Ising model on the bcc lattice: how to share the energy among clusters

The infinite bcc lattice consists of the integer points (x, y, z) with all three coordinates even or all odd, with metric R² = x² + y² + z². Each site has a spin σ = ±1, and H = Σ J σᵢσⱼ, counting each pair once, with couplings labelled by symmetry class.

class | R² | example | pairs per site
1 | 3 | (0,0,0) to (1,1,1) | 4
2 | 4 | (0,0,0) to (2,0,0) | 3
3 | 8 | (0,0,0) to (2,2,0) | 6
5 | 12 | (0,0,0) to (2,2,2) | 4

Bound the ground-state energy per site, E₀, for (J₁, J₂, J₃, J₅) = (−3, 1, 1, 1), (−10, 2, 3, 1) and (5, −3, 1, 2).

With spatial averages C = ⟨σᵢσⱼ⟩, the energy per site is E = 4J₁C₁ + 3J₂C₂ + 6J₃C₃ + 4J₅C₅. If a cluster's energy ε averages to E over its symmetry images, then E₀ ≥ min ε. Equal shares divide each coefficient by the number of such terms in the cluster. Optimized shares, from a linear program, move weight between terms that are congruent under the lattice's symmetries. Consistent marginals also allow differences of congruent products that are not in H, which average to zero too. Every bound is checked exactly on all states. The clusters need not be nested, and a site's letter also stands for its value.

sites | cluster | terms in C₁, C₂, C₃, C₅ | states up to symmetry
9 | a (0,0,0), b (2,0,0), c (0,2,0), d (2,2,0), e (1,1,1), f (0,0,2), g (2,0,2), k (0,2,2), l (2,2,2) | 8, 12, 12, 4 | 44
10 | a (0,0,0), b (2,0,0), c (0,2,0), d (2,2,0), e (−1,1,1), f (3,1,1), g (0,0,2), k (2,0,2), l (0,2,2), m (2,2,2) | 8, 12, 12, 4 | 123
12 | a (0,0,0), b (2,0,0), c (0,2,0), d (2,2,0), e (1,−1,1), f (−1,1,1), g (3,1,1), k (1,3,1), l (0,0,2), m (2,0,2), o (0,2,2), p (2,2,2) | 16, 12, 16, 4 | 354
14 | a (1,1,−1), b (0,0,0), c (2,0,0), d (0,2,0), e (2,2,0), f (1,−1,1), g (−1,1,1), k (3,1,1), l (1,3,1), m (0,0,2), o (2,0,2), p (0,2,2), r (2,2,2), s (1,1,3) | 24, 12, 24, 4 | 554

For (−3, 1, 1, 1), take σ = −1 only at (−2,0,0), (0,0,0), (2,0,0), (−2,2,0), (0,2,0), (2,2,0), (1,3,1), (0,0,4), (2,0,4), (0,2,4), (0,0,6), (0,0,8), with periods (0,4,0), (5,1,1), (1,1,5) (24-site cell). Its moments (C₁, C₂, C₃, C₅) are (1/6, 2/9, −2/9, −2/3), so E₀ ≤ −16/3. The table gives a lowest state of each cluster under equal shares, and its lower bounds. Gaps, in brackets, are relative to the ordering energy (a uniformly random configuration’s energy minus this one’s), 16/3. Consistent marginals gain nothing over optimized shares on these clusters. An entry “same” repeats the bound to its left.

sites | lowest state | equal | optimized
9 | ++++++−−− | −11/2 (3.1%) | same
10 | +−+−+−+−+− | −17 (219%) | −10 (88%)
12 | ++−−+++−++−− | −21/2 (97%) | −10 (88%)
14 | ++++−++−−+−−−− | −10 (88%) | same

So −11/2 ≤ E₀ ≤ −16/3. On 10 sites equal shares pick +−+−+−+−+−, which, averaged over the cluster's symmetries, gives ⟨ac⟩ = 1 but ⟨ab⟩ = −1, although these are congruent.

For (−10, 2, 3, 1), take σ = −1 only where x − z ≡ 0, 2 mod 8 (4-site cell). Its moments are (1/2, 1/3, 0, 0), so E₀ ≤ −18. Gaps, in brackets, are relative to the ordering energy, 18. Consistent marginals gain nothing over optimized shares on these clusters.

sites | lowest state | equal | optimized
9 | +++++++−− | −18 | same
10 | +−+−+−+−+− | −48 (167%) | −24 (33%)
12 | ++−−+++−++−− | −53/2 (47%) | −24 (33%)
14 | ++++−++−−+−−−− | −24 (33%) | same

So E₀ = −18. On 10 sites equal shares pick +−+−+−+−+−, which gives ⟨al⟩ = 1 but ⟨ad⟩ = −1.

For (5, −3, 1, 2), take σ = −1 only where x ≡ 0 mod 2 (2-site cell, B2 order). Its moments are (−1, 1, 1, 1), so E₀ ≤ −15. Gaps, in brackets, are relative to the ordering energy, 15. Consistent marginals gain nothing over optimized shares on these clusters.

sites | lowest state | equal | optimized
9 | ++++−++++ | −15 | same
10 | +−+−−++−+− | −33 (120%) | −59/3 (31%)
12 | ++−−−+++++−− | −45/2 (50%) | −59/3 (31%)
14 | +++−−−−−+++−−+ | −59/3 (31%) | same

So E₀ = −15.

The linear programs for the two largest clusters took 0.2 s on 12 sites and 0.2 s on 14 sites.